Ground state of 27 particles with the logarithmic repulsion −ln r on a ring torus

27 identical classical particles lie on the torus (ρ − 2)² + z² = 1 (ρ is the distance from the z axis). Each of the 351 pairs adds v = −ln r, with r the straight-line distance. Enclose the lowest energy E₀ over all configurations.

Bounds are rounded outwards (lower ones down, upper ones up). Gaps come from the printed bounds, and shares of the gap are rounded so that they add up.

The tangent in r² at r = 4.32 gives v ≥ −0.96326 − 0.026792r² (rounded outwards). All points lie in a ball of squared radius 9, so Σ_pairs r² ≤ 6561, and E₀ ≥ −513.9. A regular 27-gon at ρ = 3 has the distances 0.697, 1.384, 2.052, 2.693, 3.297, 3.857, 4.364, 4.813, 5.196, 5.509, 5.748, 5.909, 5.99. Unrounded, they give v = 0.36160, −0.32476, −0.71887, −0.99058, −1.1930, −1.3498, −1.4734, −1.5713, −1.6479, −1.7064, −1.7488, −1.7765, −1.7901, so E₀ ≤ −430.10.

The best of 600 numerical descents (point group Cs), with its particles grouped by place on the meridian, and with distances and energies from the unrounded positions:
particles | ρ | z | azimuths φ (°) | nearest r | Σv within
13 | 2.82 to 2.88 | 0.48 to 0.57 | 9 37 64 91 117 144 171 197 224 251 278 306 337 | 1.03 to 1.17 | −98.72
14 | 2.88 to 2.92 | −0.48 to −0.39 | 0 25 51 77 104 131 157 184 211 237 264 290 315 337 | 1.03 to 1.17 | −114.82
Pairs between rows add −222.89. The total, verified and rounded up, gives E₀ ≤ −436.43.

Let K(x, x′) = Σ_m K_m(s, s′) cos m(φ − φ′), s being the place on the meridian. If each K_m is a positive semidefinite form in a few functions of s, then Σ_ij K, with i = j included, is a sum of squares. Subtracting it and sharing the one-body terms among the pairs gives E₀ ≥ 351 min [v − 2K(x, x′) + W(x) + W(x′)] with W = −K(x, x)/26. With functions adapted to the trial configuration above, a semidefinite program picks K at sampled positions, and the minimum is then bounded rigorously on small cells that cover all positions. Its dual, the relaxed optimum, is a pair distribution that no configuration need have. The table gives its (uncertified) particle count and mean z in zones cut midway between the rows above, omitting zones with under 0.01 and merging neighbours whose means nearly coincide. Gaps are relative to 27a|v′(a)| = 27.0, with a = 1.16 the median nearest distance.
functions for m = 0, 1, … | relaxed optimum | lower bound | gap | seconds
4 3 1 1 1 | 27 at ≈0 | −450.9 | 54% | 6.7
6 3 3 2 2 1 1 | 10.81 at 0.31, 16.19 at −0.21 | −441.23 | 18% | 6.6
8 6 5 4 3 3 2 2 1 1 | 13.57 at 0.45, 13.43 at −0.45 | −437.26 | 3.1% | 7.0
10 9 9 7 7 5 4 4 3 2 2 2 1 1 | 13.54 at 0.48, 13.46 at −0.48 | −436.57 | 0.52% | 20
12 11 11 10 9 9 7 6 5 4 4 3 3 2 2 1 1 | 13.49 at 0.48, 13.51 at −0.48 | −436.56 | 0.48% | 41

A harmonic costs nothing on a thin ring where its own sum vanishes. On the trial's largest row, the unrounded angles give Σ_ij cos m(φ − φ′) = 0.2, 0.1, 0.04, 0.01, 0.003, 0.0005, 0.0002, 0.0002, 0.0008, 0.0009, 0.01, 0.6, 38.11, 120.58 for m = 1 to 14. Of the best kernel's gap of 0.13 (with shares from unrounded values), 25% is the trial's Σ_ij K, led by m = 12 (4%), m = 13 (4%) and m = 0 (4%). Passing from sampled positions to whole cells loses 43%, and the rest is pairs above the minimum.

In all, −436.56 ≤ E₀ ≤ −436.43, a gap of 0.48% against the tangent's 287%.